An acceptor in a spherical valence band without spin–orbit coupling under uniaxial strain

The Luttinger parameters are γ₁ = 1 and γ₂ = γ₃ = 0.1. With spin-1 matrices J, in effective atomic units, H = 0.7p² − 0.3(p·J)² − 0.25J_z² − 1/r. Enclose E, the lowest level with F_z = L_z + J_z = 2 and odd parity, in the 3D continuum.

Bounds are rounded outwards (lower ones down, upper ones up). Gaps and percentages come from the printed numbers.

The bands' inverse masses are 0.8 and 1.4. At p = 0 the states J_z = 1, 0, −1 have energies −0.25, 0 and −0.25, so the lowest edge is E₀ = −0.25. The kinetic energy is ½p·Gp for a 9×9 matrix G, whose symmetric choice has eigenvalues 0.5 (×3), 1.1 (×5) and 2. The momenta commute, so 0.3iε_abc J_c can be added to G_ab for free, which makes them 0.8 (×8) and 2.6.

The kinetic energy is at least 0.4p², and the sector's lowest Coulomb level has n = 2, so E ≥ −1/(2·0.8·2²) − 0.25 ≥ −0.4063. From above, the trial function r e^(−λr) with nℓ, m, spin = 2p, 1, 1 has ⟨H⟩ = 0.52λ² − 0.5λ − 0.25, and λ = 0.48 gives E ≤ −0.3701.

To prove E ≥ ε, show that H − ε has no negative eigenvalue. For a share t of the kinetic energy, write H − ε = [t(p² + λ²)/2 − 1/r] + W. The bracket is diagonal in the Sturmians, which are Coulomb functions with the common exponent λ and ⟨1/r⟩ = 1. Its entries are tλn − 1, with n = radial nodes + ℓ + 1, so only the first few are negative. W is a sum of squares ‖Xψ‖². Projecting each Xψ on a few Sturmians can only lower it, and leaves a finite matrix (Bazley–Fox).

Take t = 0.79, λ = 0.59 and ε = −0.3875, so that W = ½p·(G − 0.79)p + diag(0.0000005, 0.2500005, 0.0000005). Drop the last term, which is positive. Let c₁ to c₆ be ψ's coefficients on (nℓ, m, spin) = (2p, 1, 1), (3p, 1, 1), (4p, 1, 1), (4f, 3, −1), (4f, 2, 0), (4f, 1, 1). The bracket is nonnegative on all others, and on these it gives
  −0.0678c₁² + 0.3983c₂² + 0.8644c₃² + 0.8644c₄² + 0.8644c₅² + 0.8644c₆².
Projected on n ≤ 3, the term in p·(G − t)p adds
  0.1232(c₁ + 0.007979c₂ − 0.3112c₃ + (135/94)c₄ − (45√3/94)c₅ + (9√15/94)c₆)²
  + 0.002942(c₂ + (√10/5)c₃ − (12/25)c₄ + (4√3/25)c₅ − (4√15/125)c₆)²
  + 0.001475(c₃)²
  + 0.01505(c₄ − (4√3/17)c₅ + (4√15/85)c₆)²
  + 0.005466(c₅ − (4√5/105)c₆)²
  + 0.004594(c₆)².
The sum has the diagonal 0.0554, 0.401, 0.879, 1.13, 0.957, 0.887. Eliminating c₆ down to c₁ gives the pivots 0.887, 0.956, 1.11, 0.875, 0.401, 0.019. With no negative pivots, E ≥ −0.3875.

Now every square is projected on n ≤ N + 1 and ℓ ≤ max ℓ + 1. The upper bound is Rayleigh–Ritz's on n ≤ N, with its own λ, and both are checked in interval arithmetic.
N | max ℓ | functions | λ | t | lower | upper | gap/binding | seconds, given λ
2 | 1 | 1 | 0.6 | 0.73 | −0.3836 | −0.3700 | 0.11 | 0.07
3 | 2 | 2 | 0.55 | 0.79 | −0.3806 | −0.3701 | 0.081 | 0.07
4 | 3 | 6 | 0.8 | 0.4 | −0.37966 | −0.37897 | 0.0053 | 0.07
6 | 5 | 17 | 0.8 | 0.4 | −0.379334 | −0.379219 | 8.9e-4 | 0.07
8 | 6 | 31 | 1 | 0.25 | −0.379268 | −0.3792515 | 1.3e-4 | 0.08
11 | 7 | 64 | 1 | 0.25 | −0.3792579 | −0.37925395 | 3.1e-5 | 0.05
15 | 8 | 104 | 1.2 | 0.17 | −0.37925499 | −0.379254521 | 3.6e-6 | 0.07
21 | 9 | 200 | 1.5 | 0.11 | −0.379254608 | −0.379254569 | 3.0e-7 | 0.1
The binding energy obeys 0.129254569 ≤ E₀ − E ≤ 0.129254608, and relative gaps use its lower end. The earlier lower bounds fall short of the best upper one by 21% (heaviest mass) and 6.4% (the worked projection).

Keeping only the lowest angular momenta, at N = 11 and the same λ, with t searched afresh:
max ℓ | its weight in ψ at N = 21 (uncertified) | lower | upper
1 | 0.9560 | −0.3854 | −0.3701
3 | 0.0439 | −0.379270 | −0.379237
5 | 5.8e-5 | −0.3792580 | −0.37925391

The best Ritz function's moments (uncertified), with the first trial's in brackets, are ⟨1/r⟩ ≈ 0.259 (0.240), ⟨r⟩ ≈ 4.85 (5.21), ⟨p²⟩ ≈ 0.285 (0.230), ⟨J_z⟩ ≈ 0.918 (1.00) and ⟨J_z²⟩ ≈ 0.998 (1.00).

Other levels, bounded the same way:
sector | level | lower | upper | level − E ≥ | ≤
F_z = 1, even | 1 | −0.78080 | −0.78077 | −0.40155 | −0.40151
F_z = 0, even | 1 | −0.53762 | −0.53757 | −0.15837 | −0.15831
F_z = 1, odd | 1 | −0.39219 | −0.39217 | −0.01294 | −0.01291

Varying the coefficient of J_z²:
coefficient of J_z² | E₀ | binding at least | at most
0 | 0 | 0.13040 | 0.13041
−0.125 | −0.125 | 0.12958 | 0.12959
−0.25 | −0.25 | 0.12925 | 0.12926
−0.5 | −0.5 | 0.12895 | 0.12896
−1 | −1 | 0.12872 | 0.12873